Frustrating spins 1/2 on an 8-site fragment of the face-centred cubic lattice

All 8 sites have spin s = 1/2. H = Σ J Sᵢ·Sⱼ over 11 bonds:
J = 2 on 2–4, 2–7, 3–4, 3–7
J = −1 on 1–5, 1–6, 4–5, 4–6, 7–8
J = x on 1–4, 4–7
As x rises from 0, bound the first point x* at which the ground state's total spin changes.

Bounds are rounded outwards (lower ones down, upper ones up), and the intercepts and slopes of the states' lines are rounded up. Percentages come from the printed bounds.

Write H = A + xB. For x ≤ 0, Lieb–Mattis applies to the sublattices {1,4…8} and {2,3}, of spins 6×1/2 = 3 and 2×1/2 = 1, so S = 2. Let E be the lowest energy with S = 2, and F that of the other 4 sectors. Certified diagonalization (<0.1 s) gives, at x = 0:
S | multiplets | energy ≥ | slope ⟨B⟩ ≤
0 | 14 | −4.064 | 0.171
1 | 28 | −4.650 | 0.301
2 | 20 | −4.758 | 0.368
3 | 7 | −2.954 | 0.416
4 | 1 | 0.749 | 0.501

Split B into solvable pieces, with S(…) summing spins:
  S₄·S(1,7) ≥ −(1/2)×(1 + 1) = −1
So B ≥ −1. By Weyl, F ≥ −4.65 − x while E's state at x = 0 gives E ≤ −4.757 + 0.368x, so x* ≥ 0.107/1.368 ≥ 0.0782.

E and F are concave, so they lie above their chords and below their states' lines ⟨A⟩ + x⟨B⟩. The spin holds while one of E's lines is under F's chords, and has changed once one of F's lines is under E's chords. A coarse scan first finds the spin changed at x = 1.5, so start there.
x = 1.5: E ≥ −4.346 with line −4.534 + 0.127x, and F ≥ −4.363 (S = 1) with line −4.411 + 0.033x.
  −4.757 + 0.368x minus F's chord is −0.107 at 0 and 0.158 at 1.5, so x* ≥ 1.5×0.107/0.265 ≥ 0.60.
  −4.411 + 0.033x minus E's chord is 0.347 at 0 and −0.0155 at 1.5, so x* ≤ 1.5×0.347/0.3625 ≤ 1.44.
x = 1: E ≥ −4.442 with line −4.688 + 0.248x, and F ≥ −4.412 (S = 1) with line −4.569 + 0.159x.
  [0, 1] is safe: at worst, at 1, −4.440 < −4.412.
  −4.688 + 0.248x minus F's chord is −0.028 at 1 and 0.047 at 1.5, so x* ≥ 1 + 0.5×0.028/0.075 ≥ 1.18.
  −4.411 + 0.033x minus E's chord is 0.064 at 1 and −0.0155 at 1.5, so x* ≤ 1 + 0.5×0.064/0.0795 ≤ 1.41.
x = 1.3: E ≥ −4.377 with line −4.612 + 0.182x, and F ≥ −4.375 (S = 1) with line −4.489 + 0.089x.
  [1, 1.3] is safe: at worst, at 1.3, −4.3754 < −4.3750.
  −4.612 + 0.182x minus F's chord is −0.0004 at 1.3 and 0.024 at 1.5, so x* ≥ 1.3 + 0.2×0.0004/0.0244 ≥ 1.303.
  −4.489 + 0.089x minus E's chord is 0.0037 at 1.3 and −0.0095 at 1.5, so x* ≤ 1.3 + 0.2×0.0037/0.0132 ≤ 1.357.
x = 1.38: E ≥ −4.363 with line −4.584 + 0.161x, and F ≥ −4.369 (S = 1) with line −4.46 + 0.068x.
  −4.489 + 0.089x minus E's chord is 0.0037 at 1.3 and −0.00318 at 1.38, so x* ≤ 1.3 + 0.08×0.0037/0.00688 ≤ 1.344.
x = 1.32: E ≥ −4.3728 with line −4.6058 + 0.1767x, and F ≥ −4.3726 (S = 1) with line −4.4827 + 0.0835x.
  −4.6058 + 0.1767x minus F's chord is −0.00109 at 1.3 and 0.000044 at 1.32, so x* ≥ 1.3 + 0.02×0.00109/0.001134 ≥ 1.3192.
  −4.4827 + 0.0835x minus E's chord is 0.00032 at 1.32 and −0.00447 at 1.38, so x* ≤ 1.32 + 0.06×0.00032/0.00479 ≤ 1.3241.
x = 1.3196: E ≥ −4.3728 with line −4.6059 + 0.1768x, and F ≥ −4.3727 (S = 1) with line −4.4829 + 0.0836x.
  −4.4829 + 0.0836x minus E's chord is 0.000252 at 1.32 and −0.004532 at 1.38, so x* ≤ 1.32 + 0.06×0.000252/0.004784 ≤ 1.3232.
x = 1.319: E ≥ −4.3729 with line −4.6061 + 0.1769x, and F ≥ −4.3727 (S = 1) with line −4.4831 + 0.0838x.
  −4.6061 + 0.1769x minus F's chord is −0.0000689 at 1.319 and 0.00003724 at 1.3196, so x* ≥ 1.319 + 0.0006×0.0000689/0.00010614 ≥ 1.3193.

So 1.3193 ≤ x* ≤ 1.3232. The width is 0.30% of the lower end, and Weyl's bound reached 5.9% of that end. To first order in x, S = 1 would cross at (−4.65 + 4.758)/(0.368 − 0.301) ≈ 1.61. Classical spins start to cant near 1.00. Further diagonalization finds a ground state with S = 1 at x = 1.33, 1.5, 2, 3, 5 and 10.